Keeping one direction of a positive remainder for a particle on the 3-sphere

(a) A particle on the unit 3-sphere has H = −∇² + V with V = −4 cos θ + 2 cos³θ (ħ²/2m = 1), where θ is the angle from a pole. E₀ is its lowest energy. Compare V with a solvable potential, then improve that bound by the Cauchy–Schwarz inequality.
(b) As in (a), with V = −6 cos θ + 2 cos³θ.

Bounds are rounded outwards (lower ones down, upper ones up). Percentages come from the rounded numbers as printed.

(a) The ground state has no node, so work among functions of θ alone. Here ∇²ψ = ψ″ + 2ψ′ cot θ, with weight sin²θ. With c = cos θ ∈ [−1, 1], V = 2c³ − 4c.

Without V, H₀ has the levels n(n + 2), with φ = 1 at energy e₀ = 0 and a gap Δ = 3 above it. The remainder P = V + 11/5 is nonnegative,
  V + 11/5 = 2c³ − 4c + 11/5 = (c − 4/5)²(2c + 44/15) + (4/15)(c − 11/10)² ≥ 0
and dropping it gives E₀ ≥ −11/5.

Keep instead P ≥ |Pφ⟩⟨Pφ|/⟨P⟩ and H₀ ≥ e₀ + Δ(1 − |φ⟩⟨φ|). Their sum exceeds e₀ by at least the lower eigenvalue δ of a 2 × 2 matrix on the span of φ and Pφ, with trace Δ + ⟨P²⟩/⟨P⟩ and determinant Δ⟨P⟩. Averaging over the normalized measure, ⟨cⁿ⁺²⟩/⟨cⁿ⟩ = (n + 1)/(n + 4) and odd moments vanish, so ⟨c²⟩ = 1/4, ⟨c⁴⟩ = 1/8 and ⟨c⁶⟩ = 5/64. Then
  ⟨P⟩ = ⟨2c³ − 4c + 11/5⟩ = 11/5
  ⟨P²⟩ = ⟨4c⁶ − 16c⁴ + 44c³/5 + 16c² − 88c/5 + 121/25⟩ = 5/16 − 2 + 4 + 121/25 = 2861/400
  trace = 3 + (2861/400)/(11/5) = 5501/880 and determinant = 33/5
so E₀ ≥ −11/5 + δ = −11/5 + 5501/1760 − √((5501/1760)² − 33/5) > −0.855. From above, φ itself gives E₀ ≤ −11/5 + 11/5 = 0.

Take ψ = 1 + c + c²/2, so that ψ′ = (−c − 1) sin θ. With the same moments,
  norm = ⟨c⁴/4 + c³ + 2c² + 2c + 1⟩ = 1/32 + 1/2 + 1 = 49/32
  kinetic = ⟨−c⁴ − 2c³ + 2c + 1⟩ = −1/8 + 1 = 7/8
  potential = ⟨c⁷/2 + 2c⁶ + 3c⁵ − 6c³ − 8c² − 4c⟩ = 5/32 − 2 = −59/32
and E₀ ≤ (7/8 − 59/32)/(49/32) = −31/49 < −0.632.

So −0.855 ≤ E₀ ≤ −0.632, a gap of 15% of the zero-point energy (1.53). Numerically (uncertified) E₀ ≈ −0.6509. On the same scale the lower bounds −2.200 and −0.855 miss it by 101% and 13%, and the upper bounds 0.000 and −0.632 by 43% and 1.2%. The projection recovers 87% of what dropping P lost.

(b) With c = cos θ ∈ [−1, 1], V = 2c³ − 6c.

Without V, H₀ has the levels n(n + 2), with φ = 1 at energy e₀ = 0 and a gap Δ = 3 above it. The remainder P = V + 4 is nonnegative,
  V + 4 = 2c³ − 6c + 4 = (1 − c)²(2c + 4) ≥ 0
and dropping it gives E₀ ≥ −4.

Averaging over the normalized measure, ⟨cⁿ⁺²⟩/⟨cⁿ⟩ = (n + 1)/(n + 4) and odd moments vanish, so ⟨c²⟩ = 1/4, ⟨c⁴⟩ = 1/8 and ⟨c⁶⟩ = 5/64. Then
  ⟨P⟩ = ⟨2c³ − 6c + 4⟩ = 4
  ⟨P²⟩ = ⟨4c⁶ − 24c⁴ + 16c³ + 36c² − 48c + 16⟩ = 5/16 − 3 + 9 + 16 = 357/16
  trace = 3 + (357/16)/4 = 549/64 and determinant = 12
so E₀ ≥ −4 + δ = −4 + 549/128 − √((549/128)² − 12) > −2.24. From above, φ itself gives E₀ ≤ −4 + 4 = 0.

Take ψ = 1 + 2c + c², so that ψ′ = (−2c − 2) sin θ. With the same moments,
  norm = ⟨c⁴ + 4c³ + 6c² + 4c + 1⟩ = 1/8 + 3/2 + 1 = 21/8
  kinetic = ⟨−4c⁴ − 8c³ + 8c + 4⟩ = −1/2 + 4 = 7/2
  potential = ⟨2c⁷ + 8c⁶ + 6c⁵ − 16c⁴ − 34c³ − 24c² − 6c⟩ = 5/8 − 2 − 6 = −59/8
and E₀ ≤ (7/2 − 59/8)/(21/8) = −31/21 < −1.47.

So −2.24 ≤ E₀ ≤ −1.47, a gap of 31% of the zero-point energy (2.45). Numerically (uncertified) E₀ ≈ −1.554. On the same scale the lower bounds −4.00 and −2.24 miss it by 100% and 28%, and the upper bounds 0.00 and −1.47 by 63% and 3.4%. The projection recovers 72% of what dropping P lost. Temple's inequality can't use this φ and this gap, because ⟨P⟩ ≥ Δ.